A relativistic kinetic energy with a linear potential in three dimensions

(a) A particle in three dimensions has H = √(p² + M²) + V with M = 1/2 and V = r (ħ = c = 1). Enclose its lowest energy E₀.
(b) As in (a), with M = 2.

Bounds are rounded outwards (lower ones down, upper ones up), and Kato's constant is rounded down. Gaps and percentages come from the rounded numbers as printed.

(a) As e^(−t|p|) preserves positivity, Barta's |p| ≥ (|p|φ)/φ holds for φ > 0. On the Poisson kernel b(b² + r²)^(−2), and on its integral over b, |p| acts as −∂/∂b. By Cauchy–Schwarz, √(p² + M²) ≥ k|p| + M√(1 − k²) for 0 ≤ k ≤ 1.

Kato's inequality has the constant 2/π > 5/8 here, so |p| ≥ (5/8)/r. With k = 4/5 and U = V + (4/5)((5/8)/r),
  r(U − 7/5) = r² − 7r/5 + 1/2 = (r − 7/10)² + 1/100 ≥ 0
so E₀ ≥ 7/5 + 3/10 = 17/10 = 1.7.

φ = (16/25 + r²)^(−1) gives |p| ≥ (8/5)/(16/25 + r²). With k = 12/13 and U = V + (12/13)((8/5)/(16/25 + r²)),
  (25r² + 16)(U − 15/8) = 25r³ − 375r²/8 + 16r + 90/13 = 25r(r − 1)² + (117/40)(r − 20/13)² + r²/5 ≥ 0
so E₀ ≥ 15/8 + 5/26 = 215/104 > 2.067.

φ = (729/400 + r²)^(−2) gives |p| ≥ (81/20 − 20r²/27)/(729/400 + r²). With k = 12/13 and U = V + (12/13)((81/20 − 20r²/27)/(729/400 + r²)),
  (400r² + 729)(U − 81/40) = 400r³ − 126770r²/117 + 729r + 9963/520 = 400r(r − 11/8)² + (1930/117)(r − 1)² + 2687r/468 + 959/360 ≥ 0
so E₀ ≥ 81/40 + 5/26 = 1153/520 > 2.217.

Upper bound. The state ψ = e^(−a²r²/2) has ⟨H⟩ ≤ √(3a²/2 + 1/4) + 2/(√π·a), by concavity of the root. That is least near a = 0.998, and a = 1 gives E₀ ≤ √7/2 + 2/√π < 2.452.

So 2.217 ≤ E₀ ≤ 2.452, a gap of 13% of the height above M + min V (1.86). Numerically (uncertified) E₀ ≈ 2.3587. On the same scale the lower bounds 1.700, 2.067 and 2.217 miss it by 35%, 16% and 7.6%, and the upper by 5.0%.

(b) Kato's inequality has the constant 2/π > 5/8 here, so |p| ≥ (5/8)/r. With k = 5/13 and U = V + (5/13)((5/8)/r),
  r(U − 25/26) = r² − 25r/26 + 25/104 = (r − 25/52)² + 25/2704 ≥ 0
so E₀ ≥ 25/26 + 24/13 = 73/26 > 2.807.

φ = (4/9 + r²)^(−1) gives |p| ≥ (4/3)/(4/9 + r²). With k = 3/5 and U = V + (3/5)((4/3)/(4/9 + r²)),
  (9r² + 4)(U − 23/15) = 9r³ − 69r²/5 + 4r + 16/15 = (r − 5/6)²(9r + 23/40) + (5/8)(r − 31/30)² ≥ 0
so E₀ ≥ 23/15 + 8/5 = 47/15 > 3.133.

φ = (121/100 + r²)^(−2) gives |p| ≥ (33/10 − 10r²/11)/(121/100 + r²). With k = 3/5 and U = V + (3/5)((33/10 − 10r²/11)/(121/100 + r²)),
  (100r² + 121)(U − 18/11) = 100r³ − 2400r²/11 + 121r = 100r(r − 11/10)² + 20r²/11 ≥ 0
so E₀ ≥ 18/11 + 8/5 = 178/55 > 3.236.

Upper bound. The state ψ = e^(−a²r²/2) has ⟨H⟩ ≤ √(3a²/2 + 4) + 2/(√π·a), by concavity of the root. That is least near a = 1.24, and a = 4/3 gives E₀ ≤ 2√15/3 + 3/(2√π) < 3.429.

So 3.236 ≤ E₀ ≤ 3.429, a gap of 14% of the height above M + min V (1.39). Numerically (uncertified) E₀ ≈ 3.3875. On the same scale the lower bounds 2.807, 3.133 and 3.236 miss it by 42%, 18% and 11%, and the upper by 3.0%.